Temple's bound for H₆⁵⁺ as a piece of the face-centred cubic lattice

Nuclei 1–6, each of charge 1, are fixed at (0,0,0), (1,0,1), (1,1,0), (2,0,0), (2,1,1) and (3,2,1), in units of 3/√2. An electron in ℝ³, at distances r₁, …, r₆ from them, has H = −½Δ − 1/r₁ − … − 1/r₆ in atomic units. We enclose its ground energy E from a trial function's mean ⟨H⟩ and variance σ².

Bounds are rounded outwards (lower ones down, upper ones up), and gaps come from the printed numbers. Each basis's ⟨H⟩ and Eckart's numerator are rounded up, and ρ and Eckart's denominator down.

The point group is C₁, and no two sites are equivalent. The distances, which the sums use unrounded, are
site | to 1 | to 2 | to 3 | to 4 | to 5 | to 6 | others' charge/distance, summed | ⟨H⟩ in its 1s orbital
1 | 0 | 3 | 3 | 4.24 | 5.20 | 7.94 | 1.22 | −1.71
2 | 3 | 0 | 3 | 3 | 3 | 6 | 1.50 | −1.99
3 | 3 | 3 | 0 | 3 | 3 | 5.20 | 1.53 | −2.01
4 | 4.24 | 3 | 3 | 0 | 3 | 5.20 | 1.43 | −1.92
5 | 5.20 | 3 | 3 | 3 | 0 | 3 | 1.53 | −2.01
6 | 7.94 | 6 | 5.20 | 5.20 | 3 | 0 | 1.01 | −1.51

If ρ is at most the next level, then ⟨(H−E)(H−ρ)⟩ ≥ 0, so E ≥ ⟨H⟩ − σ²/(ρ − ⟨H⟩) once ⟨H⟩ < ρ. Birman–Schwinger with N Sturmian shells on each of the 6 sites and a bounded tail certifies these floors under the first three levels:
N | lowest | second | third | time
2 | −3.58 | −3.57 | −3.56 | 20 ms
4 | −2.40 | −2.18 | −2.13 | 60 ms
6 | −2.28 | −1.99 | −1.93 | 0.3 s
8 | −2.261 | −1.951 | −1.882 | 2.1 s
So take ρ = −1.96.

As a first trial function u, add up
2e^(−0.8r₁²);
e^(−0.1r₂²) + 9e^(−0.8r₂²);
2e^(−0.1r₃²) + 10e^(−0.8r₃²);
e^(−0.1r₄²) + 7e^(−0.8r₄²);
2e^(−0.1r₅²) + 10e^(−0.8r₅²);
−e^(−0.1r₆²) + e^(−0.8r₆²).
With T = −½Δ and V = T − H, normalized u has ⟨T⟩ = 0.362, ⟨V⟩ = 2.471, ‖Tu‖² = 0.561, 2⟨Tu,Vu⟩ = 2.584 and ⟨V²⟩ = 6.911. So ⟨H⟩ is in [−2.110, −2.109] and σ² = ‖Hu‖² − ⟨H⟩² ≈ 0.561 − 2.584 + 6.911 − 4.450, from unrounded integrals, is at most 0.438, which gives E ≥ −2.110 − 0.438/0.149 ≥ −5.05.

Now give each site Gaussians with exponents 0.02×2.5ʲ, j = 0–31 for s, 1–10 for p, 1–6 for d and 2–4 for f; the interval integrals take 14 s. Temple uses the Ritz vector, and Lehmann's bound is Temple's maximized over the basis, which grows in j or in angular momentum, whichever gives the smaller σ². The split is the percentage of σ² within 0.12 of a site, from 0.12 to 1.2, and beyond 1.2 (uncertified).
basis | size | ⟨H⟩ | σ² ≤ | split | Temple | Lehmann | its gap/(−E)
s, j≤3 | 24 | −2.154 | 0.335 | 30/50/20 | −3.89 | −3.77 | 72%
sp, j≤3 | 78 | −2.201 | 0.252 | 36/54/10 | −3.25 | −3.17 | 43%
sp, j≤6 | 150 | −2.246 | 0.179 | 83/14/3 | −2.88 | −2.76 | 23%
sp, j≤10 | 246 | −2.247 | 0.0409 | 86/4/10 | −2.39 | −2.38 | 5.9%
sp, j≤15 | 276 | −2.2477 | 0.00916 | 41/16/43 | −2.280 | −2.278 | 1.3%
spd, j≤15 | 456 | −2.2497 | 0.00419 | 89/3/8 | −2.265 | −2.264 | 0.64%
spd, j≤20 | 486 | −2.24975 | 0.000849 | 45/15/40 | −2.2527 | −2.2523 | 0.11%
spdf, j≤20 | 612 | −2.24984 | 0.000412 | 91/4/5 | −2.2513 | −2.2513 | 0.065%
spdf, j≤25 | 642 | −2.249849 | 7.94×10⁻⁵ | 55/18/27 | −2.25013 | −2.25007 | 0.0098%
spdf, j≤31 | 678 | −2.2498498 | 4.35×10⁻⁵ | 18/33/49 | −2.250000 | −2.249944 | 0.0042%
In the last row Temple's bound is 4.35×10⁻⁵/0.290 ≈ 0.00015 under ⟨H⟩, and beats the Sturmian floor −2.261.

Raising the top exponent from 1.8×10⁶ to 1.8×10⁸ divides σ² by 5.2 and lifts Temple's bound by 0.0012, while the unrounded ⟨H⟩ moves by less than 10⁻⁹. A missing cusp costs variance in proportion to (charge × ψ)² at the site. The best ψ has |ψ| = 0.075 at {1}, |ψ| = 0.27 at {2}, |ψ| = 0.30 at {3}, |ψ| = 0.22 at {4}, |ψ| = 0.26 at {5} and |ψ| = 0.016 at {6}, which, counting every site, predicts shares of 2%, 25%, 32%, 17%, 24% and <1% (rounded to total 100%); within 0.12 of the sites, the row spdf, j≤20 has 2%, 26%, 31%, 17%, 24% and <1%.

Leaving out some of the 678 functions moves the two unrounded bounds as follows:
left out | ⟨H⟩ rises by | Lehmann falls by
j>10 | 6.8×10⁻⁶ | 0.11
exponents up to 0.05 | 1.5×10⁻⁷ | 2.1×10⁻⁶
p | 0.0013 | 0.021
d | 0.0012 | 0.0099
f | 9.4×10⁻⁵ | 0.0011
those on {1} | 0.0011 | 0.0028
those on {2} | 0.011 | 0.025
those on {3} | 0.014 | 0.030
those on {4} | 0.0075 | 0.025
those on {5} | 0.011 | 0.011
those on {6} | 4.9×10⁻⁵ | 0.00032

The second level's floor from N = 2, −3.57, is under E itself and can't serve as ρ. With ρ = −2.18 from N = 4, Temple's last gap would be 0.00062 in place of 0.00015. Lehmann's method with two levels under ρ = −1.89 gives E ≥ −2.249926. Its floor for the second level, with the second Ritz value, puts that level in [−1.93220, −1.93162], which is [0.31764, 0.31831] above E. By Eckart's inequality, at most (⟨H⟩ − E)/(ρ − E) ≤ 7.7×10⁻⁵/0.289 ≤ 0.00027 of the last Ritz vector's squared norm lies outside the true state. Altogether −2.249926 ≤ E ≤ −2.2498498.